Choosing N-representability conditions beyond P, Q and G: 9 electrons in 7 orbitals of C₆⁻ as a straight chain with spacing 1.95 Å

C₆⁻, as a straight chain with spacing 1.95 Å. We keep 9 electrons in 7 delocalized ROHF/6-31G orbitals of the doublet, named by their main parts, and freeze the other 28. Filled in the mean field: 1 = s(C1) − s(C6), 2 = s(C1) + s(C6), 3 = p(C2) + p(C5), 4 = p(C2) − p(C5). Half filled: 5 = π(C3–C4). Empty: 6 = p(C1) − p(C6), 7 = p(C1) + p(C6).

H = Σ h_pq E_pq + ½ Σ (pq|rs)(E_pq E_rs − δ_qr E_ps), where E_pq = a_p†a_q + b_p†b_q, and a and b annihilate up and down electrons. Our bounds are for this finite model, defined by these rounded integrals, with h_pq = h_qp, (pq|rs) = (qp|rs) = (rs|pq) and all others zero. Repulsion integrals under 4 were replaced by their mean field. All energies are in millihartree.
h11 = −1996, h22 = −1977, h33 = −1664, h44 = −1664, h55 = −1415, h66 = −1618, h77 = −1612, h35 = 60, h37 = −7, h46 = −17, h57 = 33
(11|11) = 313, (11|22) = 315, (11|33) = 162, (11|44) = 163, (11|55) = 121, (11|66) = 301, (11|77) = 297, (22|22) = 317, (22|33) = 158, (22|44) = 160, (22|55) = 119, (22|66) = 302, (22|77) = 297, (33|33) = 273, (33|44) = 276, (33|55) = 208, (33|66) = 174, (33|77) = 179, (44|44) = 279, (44|55) = 203, (44|66) = 176, (44|77) = 181, (55|55) = 349, (55|66) = 128, (55|77) = 131, (66|66) = 311, (66|77) = 307, (77|77) = 304
(12|12) = 260, (13|13) = 4, (14|14) = 4, (16|16) = 55, (17|17) = 53, (23|23) = 4, (24|24) = 4, (26|26) = 55, (27|27) = 54, (34|34) = 182, (35|35) = 31, (36|36) = 22, (37|37) = 25, (45|45) = 22, (46|46) = 23, (47|47) = 25, (56|56) = 6, (57|57) = 8, (67|67) = 250
(11|35) = −21, (11|37) = 34, (11|46) = 37, (11|57) = −24, (22|35) = −21, (22|37) = 35, (22|46) = 38, (22|57) = −25, (33|35) = −23, (33|37) = −40, (33|46) = −36, (33|57) = 16, (44|35) = −26, (44|37) = −41, (44|46) = −36, (44|57) = 16, (55|35) = 56, (55|37) = −17, (55|46) = −25, (55|57) = 26, (66|35) = −23, (66|37) = 32, (66|46) = 35, (66|57) = −24, (77|35) = −24, (77|37) = 29, (77|46) = 32, (77|57) = −22
(12|34) = 92, (12|36) = 42, (12|45) = −30, (12|47) = 37, (12|56) = −33, (12|67) = 243, (13|17) = 14, (13|24) = 4, (13|26) = 14, (14|16) = 14, (14|23) = 4, (14|27) = 14, (15|17) = −9, (15|26) = −9, (16|23) = 14, (16|25) = −9, (16|27) = 54, (17|24) = 14, (17|26) = 54, (23|27) = 14, (24|26) = 14, (25|27) = −9, (34|36) = −28, (34|45) = −43, (34|47) = −37, (34|67) = 106, (35|37) = 7, (35|57) = 5, (36|45) = 4, (36|47) = 23, (36|56) = −9, (36|67) = 39, (37|46) = 24, (37|57) = −12, (45|47) = 8, (45|67) = −33, (46|57) = −12, (47|56) = −10, (47|67) = 33, (56|67) = −33

How cheaply can we bound the energy E of the lowest doublet to within 1? The variational 2-RDM (two-electron reduced density matrix) lower bound, or bootstrap, is a semidefinite program. Its unknowns are the one- and two-body moments (expectation values), and it minimizes ⟨H⟩ under conditions that the true state meets. The moments that it finds, the minimizer, need not be those of any state. They can be taken real, and averaged over spin rotations and the changes of orbitals' signs that leave H unchanged. For an open shell, averaging over rotations makes the program smaller but the bound weaker. We start with the sum rules ⟨N⟩ = 9, ⟨E_pq N⟩ = 9⟨E_pq⟩ and ⟨S²⟩ = ¾, and with ⟨O†O⟩ ≥ 0 for every O that removes two electrons (the P condition), adds two (Q) or moves one (G). At each step we try further conditions, going on to larger ones, up to a limit, if none gains much. We shortlist them by their results, and from that list keep the cheapest that meets the target, or else the cheapest that gains at least nine tenths as much as the best.

For orbital 1, say, α1 = a1†a1, β1 = b1†b1, α1′ = 1 − α1, n1 = E11, m1 = 2 − n1, q1 = n1 − 1, S1 is its spin, and z1, s1 and d1 project on zero, single and double occupation. A configuration lists the number of electrons in each orbital. The upper bound comes from a truncated configuration-interaction (CI) trial state, here CISD (up to two electrons moved from 2222100), at −9601.28. Its main configurations, with their weights rounded down, are 2222100 95.6%, 1122111 1.5%, 2022120 0.41%, 0222120 0.41%, 2022102 0.39%, 0222102 0.37%. We build several such states with the help of full CI, which is affordable here, and pick one with a small error. Full CI also guides the search, by showing how much is left to gain. Numbers are computed in floating point unless they are called proved. Proved bounds are rounded outwards. Unproved energies and gains can be off by 1 in their last digit, as we round them so that they add up. Working uses the printed numbers, an expectation value given without working uses the unrounded moments, and a 0 may be a small number rounded.

Step 1. P, Q and G give −9604.90, which leaves a gap of 3.62. We show a few of the moments, rounded, in units of 10⁻⁴. We mostly pick ones that differ a lot from the trial state's, or that a test below depends on.
moment | meaning | trial state | minimizer
d6 | orbital 6 doubly occupied | 99 | 158
S1·S5 | spin correlation of orbital 1 and π(C3–C4) | 0 | 51
S2·S5 | spin correlation of orbital 2 and π(C3–C4) | 0 | 26
S5·S6 | spin correlation of π(C3–C4) and orbital 6 | 1 | 77
S5·S7 | spin correlation of π(C3–C4) and orbital 7 | 3 | −57
E73 | an electron from orbital 3 to orbital 7 | 383 | 552
E71E62 | electrons from orbital 1 to orbital 7 and from orbital 2 to orbital 6 | −1237 | −1361
Against the trial state, the minimizer changes the terms of H that move no electrons by +4.9. Among the others, it saves most on moving an electron from orbital 3 to orbital 7 (−1.4), then two electrons from orbitals 1 and 2 to orbitals 6 and 7 (−1.4), then a pair from orbital 6 to orbital 7 (−1.4).

To find the numbered tests, we scan thousands of simple inequalities at the minimizer, and pick a few that it breaks, favouring short ones with a large estimated gain. For contrast, we sometimes add one that it meets.

(1) An odd number of electrons in π(C3–C4) leaves a net spin. With Y = q5 and T = 2 S1 + 2 S2 − S5, Y + 2Tz is odd, so its square is at least 1, and averaging over rotations gives 3Y² + 4T² ≥ 3.
⟨Y²⟩ = ⟨1 − s5⟩ = 10000 − 9866 = 134
⟨T²⟩ = ⟨3 s1 + 3 s2 + ¾ s5 + 8 S1·S2 − 4 S1·S5 − 4 S2·S5⟩ = 3(160) + 3(195) + ¾(9866) + 8(−131) − 4(51) − 4(26) = 7108.5
⟨3Y² + 4T² − 3⟩ = 3(134) + 4(7108.5) − 30000 = −1164, which is impossible. The trial state gives 0.

(2) The spin of π(C3–C4) can couple to orbital 6 only while that holds one electron, and S5·S6 is −¾ in a singlet and ¼ in a triplet. So S5·S6 ≤ ¼ s6.
⟨¼ s6 − S5·S6⟩ = ¼(168) − 77 = −35, which is impossible. The trial state gives 51.

Erdahl's T1 condition is ⟨O†O + OO†⟩ ≥ 0 for any sum O of products of three annihilators. The three-body terms cancel. T2 is like T1, but for products of a creator followed by two annihilators. T2′ extends T2 by letting each of its two squares add its own single annihilators, on any of the same orbitals, to O. Braces limit O to some orbitals. Three sets in braces give the orbitals for each of O's three factors. Doublet or quartet limits O to that spin. We can ask that a few orbitals have a positive reduced density matrix, with only the electron numbers and spins that the other orbitals can complete. Its higher moments are new unknowns, shared with any other condition on those orbitals.
A condition's cost is its number of Lagrange multipliers: one for an equation or inequality, and r(r + 1)/2 for each spin block with r rows, which makes 3724 for P, Q and G. Its least eigenvalue is that of its matrix at the current minimizer, in the moments' units, with a row for each distinct product of operators. Its gain is the rise in the bound when we add it and solve again. A density matrix has a row for each allowed state. Higher moments are chosen to make the least eigenvalue as large as possible, even where kept conditions share them.
To search for good orbitals for a type of condition, we estimate the gains of many choices, solve with up to three of the most promising, and list the best. Other candidates may just take the orbitals of a numbered test. In all we solve with 25 conditions, and list 11.
condition | cost | least eigenvalue | gain
(1) alone | 1 | – | 0.03
density matrix of {5,6} | 15 | −17 | 0.01
T2 on {5}†{1,2}{3,6,7} | 99 | −41 | 0.08
density matrix of {5,6,7} | 104 | −7.3 | 0.09
density matrix of {1,2,5} | 104 | −4.9 | 0.05
quartet T2 on {3,4,5}†{3,5,6}{4,5,6} | 171 | −23 | 0.14
T1 on {3,5,6,7} | 220 | −34 | 0.00
doublet T1 on {5,6}{4,6,7}{3,5,6,7} | 378 | −24 | 0.01
T1 on {1,2}{3,4,6,7}{3,4,6,7} | 606 | −16 | 0.39
T1 on {3,4,5,6,7} | 875 | −43 | 0.02
T2′ on {3,6,7}†{3,5}{5,6,7} | 981 | −68 | 0.30
We keep T1 on {1,2}{3,4,6,7}{3,4,6,7}, and the gap falls to 3.23.

Step 2.
moment | meaning | trial state | minimizer
z4 | orbital 4 empty | 20 | 44
n6n7 | electrons in orbital 6 times electrons in orbital 7 | 197 | 476
S3·S5 | spin correlation of orbital 3 and π(C3–C4) | −10 | −63
S5·S6 | spin correlation of π(C3–C4) and orbital 6 | 1 | 76
E71E62 | electrons from orbital 1 to orbital 7 and from orbital 2 to orbital 6 | −1237 | −1382

(3) An odd number of electrons in π(C3–C4) leaves a net spin. With Y = q5 and T = 2 S3 + 2 S4 + S5, Y + 2Tz is odd, so 3Y² + 4T² ≥ 3.
⟨Y²⟩ = ⟨1 − s5⟩ = 10000 − 9910 = 90
⟨T²⟩ = ⟨3 s3 + 3 s4 + ¾ s5 + 8 S3·S4 + 4 S3·S5 + 4 S4·S5⟩ = 3(87) + 3(60) + ¾(9910) + 8(−21) + 4(−63) + 4(−34) = 7317.5
⟨3Y² + 4T² − 3⟩ = 3(90) + 4(7317.5) − 30000 = −460, which is impossible. The trial state gives 263.

(4) X = m4 − q5, or 3 less the electrons in orbital 4 and π(C3–C4), takes integer values, so X² ≥ X.
⟨X⟩ = ⟨m4 − q5⟩ = 147 − 34 = 113
⟨X²⟩ = ⟨1 + m4 + 2 z4 − s5 − 2 m4q5⟩ = 10000 + 147 + 2(44) − 9910 − 2(89) = 147
⟨½X(X − 1)⟩ = ½(147) − ½(113) = 17, so it holds. The trial state gives 31.

(5) This tests the amplitude for moving a pair from orbital 3 to orbital 4 with the T2 operators u = b3†a4a5, v = b4†a3a5 and w = b3†a3a6, writing (u,v) for ⟨u†v + vu†⟩.
(u,u) = ⟨β3′α4α5 + β3α4′α5′⟩ = ⟨¼ m3 + ¼ m4 − ¼ m3m4 + ¼ m3q5 − ¼ m4q5 + ⅓ S3·S4 + ⅓ S3·S5 + ⅓ S4·S5⟩ = ¼(168) + ¼(147) − ¼(97) + ¼(77) − ¼(89) + ⅓(−21) + ⅓(−63) + ⅓(−34) ≈ 12.2
(v,v) = ⟨α3β4′α5 + α3′β4α5′⟩ = ⟨¼ m3 + ¼ m4 − ¼ m3m4 − ¼ m3q5 + ¼ m4q5 + ⅓ S3·S4 + ⅓ S3·S5 + ⅓ S4·S5⟩ = ¼(168) + ¼(147) − ¼(97) − ¼(77) + ¼(89) + ⅓(−21) + ⅓(−63) + ⅓(−34) ≈ 18.2
(w,w) = ⟨α3β3′α6 + α3′β3α6′⟩ = ⟨½ m3 − z3 + ⅔ S3·S6⟩ = ½(168) − 41 + ⅔(−15) = 33
(u,v) = ⟨−a4†b4†b3a3⟩ = ⟨−½ E43²⟩ = −½(70) = −35
(u,w) = ⟨a3†a6†a5a4⟩ = ⟨⅙ E34E65 − ⅙ E64E35⟩ = ⅙(−33) − ⅙(−60) = 4.5
(v,w) = ⟨−a6†b4†b3a5⟩ = ⟨−⅓ E43E65 − ⅙ E63E45⟩ = −⅓(−34) − ⅙(−7) = 12.5
For O = 2u + 2v − w, (O,O) = 4(12.2) + 4(18.2) + 33 + 8(−35) − 4(4.5) − 4(12.5) ≈ −193, which is impossible. The trial state gives 53. Mixing in 193/246 ≈ 78% of the trial state would repair it, so alone it can close at most that much of the gap.

A triangle inequality says that the probabilities of an occupation pattern on three spin orbitals and of its opposite have a nonnegative sum.
We solve with 17 conditions, and list 11.
condition | cost | least eigenvalue | gain
(5) alone | 1 | – | 0.02
density matrix of {3,4,5} | 104 | −1.3 | 0.10
(3) for every choice of orbitals | 105 | – | 0.02
T2 on {3,4}†{3,4}{5,6} | 172 | −28 | 0.11
T2 on {3,6,7}†{5,6}{5,6,7} | 345 | −64 | 0.13
doublet T1 on {3,5}{3,4,6,7}{4,5,6,7} | 528 | −45 | 0.10
all triangle inequalities | 728 | −3.4 | 0.00
density matrix of {3,5,6,7} | 847 | −2.3 | 0.56
T1 on {3,4,5,6,7} | 875 | −50 | 0.10
T2′ on {3,6,7}†{3,5}{5,6,7} | 981 | −71 | 0.29
quartet T2 on {3,4,5,6,7} | 1275 | −36 | 0.63
The last addition has raised the gain of T1 on {3,4,5,6,7} from 0.02 to 0.10. We keep quartet T2 on {3,4,5,6,7}, and the gap falls to 2.60.

Step 3.
moment | meaning | trial state | minimizer
n6n7 | electrons in orbital 6 times electrons in orbital 7 | 197 | 502
S1·S5 | spin correlation of orbital 1 and π(C3–C4) | 0 | −25
S2·S5 | spin correlation of orbital 2 and π(C3–C4) | 0 | −31
S5·S6 | spin correlation of π(C3–C4) and orbital 6 | 1 | 64
E76² | a pair from orbital 6 to orbital 7 | 197 | 136

(6) This tests the spins and occupations of orbitals 1, 2 and 5 with the T2 operators u = b1†a1a5 and v = b2†a2a5.
(u,u) = ⟨α1β1′α5 + α1′β1α5′⟩ = ⟨½ m1 − z1 + ⅔ S1·S5⟩ = ½(341) − 94 + ⅔(−25) ≈ 60
(v,v) = ⟨α2β2′α5 + α2′β2α5′⟩ = ⟨½ m2 − z2 + ⅔ S2·S5⟩ = ½(376) − 99 + ⅔(−31) ≈ 68
(u,v) = ⟨−a1†b2†b1a2⟩ = ⟨⅔ S1·S2⟩ = ⅔(−123) = −82
For O = u + v, (O,O) = 60 + 68 + 2(−82) = −36, which is impossible. The trial state gives 0.

We solve with 25 conditions, and list 12. From a long list like this one we also drop some at random, but never the best of all.
condition | cost | least eigenvalue | gain
(6) for every choice of orbitals | 105 | – | 0.02
T2 on {1,2,5} | 423 | −20 | 0.03
T2 on {3,5,6,7}†{5}{4,5,6,7} | 484 | −58 | 0.13
density matrix of {3,5,6,7} | 847 | −2.1 | 0.35
T1 on {3,4,5,6,7} | 875 | −45 | 0.06
doublet T1 on {1,4,6}{2,3,5}{2,3,5,7} | 1035 | −25 | 0.08
doublet T2 on {3,6,7}†{5,6,7}{3,5,6,7} | 1035 | −63 | 0.13
T2′ on {1,2,3,5,6,7}†{5}{1,2,5,6,7} | 2511 | −64 | 0.16
doublet T2 on {5,6,7}†{1,2,5,6}{1,2,5,6,7} | 2628 | −63 | 0.14
all of T1 | 6958 | −46 | 0.78
quartet T2 on {1,2,3,4,5,6}†{1,3,4,5,6,7}{2,3,4,5,6,7} | 8001 | −24 | 0.09
doublet T2 on {1,4,5,6,7}†{5,6,7}{1,2,3,5,7} | 8515 | −68 | 0.21
We keep all of T1, and the gap falls to 1.82.

Step 4.
moment | meaning | trial state | minimizer
m1n6 | holes in orbital 1 times electrons in orbital 6 | 327 | 516
m2n6 | holes in orbital 2 times electrons in orbital 6 | 329 | 512
n6n7 | electrons in orbital 6 times electrons in orbital 7 | 197 | 494
S6·S7 | spin correlation of orbital 6 and orbital 7 | −148 | −92
E76² | a pair from orbital 6 to orbital 7 | 197 | 122
Against the trial state, the minimizer changes the terms of H that move no electrons by −3.69. Among the others, it saves most on moving a pair from orbital 6 to orbital 7 (−1.87), then two electrons from orbitals 2 and 3 to orbitals 1 and 4 (−1.80), then two electrons from orbitals 1 and 2 to orbitals 6 and 7 (−1.07).

(7) An odd number of electrons in orbitals 1, 2, 6 and 7 leaves a net spin. With Y = m1 + m2 − n6 − n7 + 1 and T = S1 + S2 − S6 − S7, Y + 2Tz is odd, so 3Y² + 4T² ≥ 3.
⟨Y²⟩ = ⟨1 + 3 m1 + 3 m2 − n6 − n7 + 2 z1 + 2 z2 + 2 d6 + 2 d7 + 2 m1m2 − 2 m1n6 − 2 m1n7 − 2 m2n6 − 2 m2n7 + 2 n6n7⟩ = 9803
⟨T²⟩ = ⟨¾ s1 + ¾ s2 + ¾ s6 + ¾ s7 + 2 S1·S2 − 2 S1·S6 − 2 S1·S7 − 2 S2·S6 − 2 S2·S7 + 2 S6·S7⟩ = 50
⟨3Y² + 4T² − 3⟩ = 3(9803) + 4(50) − 30000 = −391, which is impossible. The trial state gives 79. So alone it can close at most 391/470 ≈ 83% of the gap.

We solve with 10 conditions, and list 8.
condition | cost | least eigenvalue | gain
(7) alone | 1 | – | 0.06
all triangle inequalities | 728 | −1.0 | 0.00
density matrix of {3,5,6,7} | 847 | −0.61 | 0.19
density matrix of {1,2,6,7} | 847 | −2.1 | 0.13
T1 on {1,2,3,4,5} | 875 | 11 | 0.00
quartet T2 on {3,4,5}†{1,3,4,5,6,7}{2,3,4,5,6,7} | 2016 | −14 | 0.04
doublet T2 on {5,6,7}†{1,2,5,7}{1,2,6,7} | 2415 | −16 | 0.02
T2′ on {1,2,3,4,6,7}†{1,2,3,4,6,7}{1,2,3,5,6,7} | 51957 | −118 | 0.76
We keep T2′ on {1,2,3,4,6,7}†{1,2,3,4,6,7}{1,2,3,5,6,7}, and the gap falls to 1.06.

We stop here, as the bound is within 0.3 of the exact energy.

These four additions cost 60796, and fall short of the target. Leaving out each addition in turn would lose 0.00, 0.00, 0.27 and 0.76. For comparison, P, Q and G would leave 2.19 with all of T1 at a cost of 6958, or 1.01 with all of T2′ at a cost of 74781.

For the member of the multiplet with Sz = S, which S₊ annihilates, instead of the average over rotations, P, Q and G alone would cost 10675 and leave an energy gap of 2.17.

For the conditions that we kept, the Lagrange multipliers write H as a constant plus terms with nonnegative expectation values (a sum-of-squares certificate, too long to print). Rounding them and the trial state, checking in exact arithmetic and rounding the result outwards proves −9602.34 ≤ E ≤ −9601.27.
Evaluating the certificate in the trial state shows where the remaining gap is, rounded so as to add up: 0.32 in Q, 0.05 in G, 0.01 in quartet T2 on {3,4,5,6,7}, 0.07 in all of T1 and 0.61 in T2′ on {1,2,3,4,6,7}†{1,2,3,4,6,7}{1,2,3,5,6,7}. The other conditions have under 0.01 each. Full CI gives −9602.11, so 0.83 of the gap is the trial state's own error.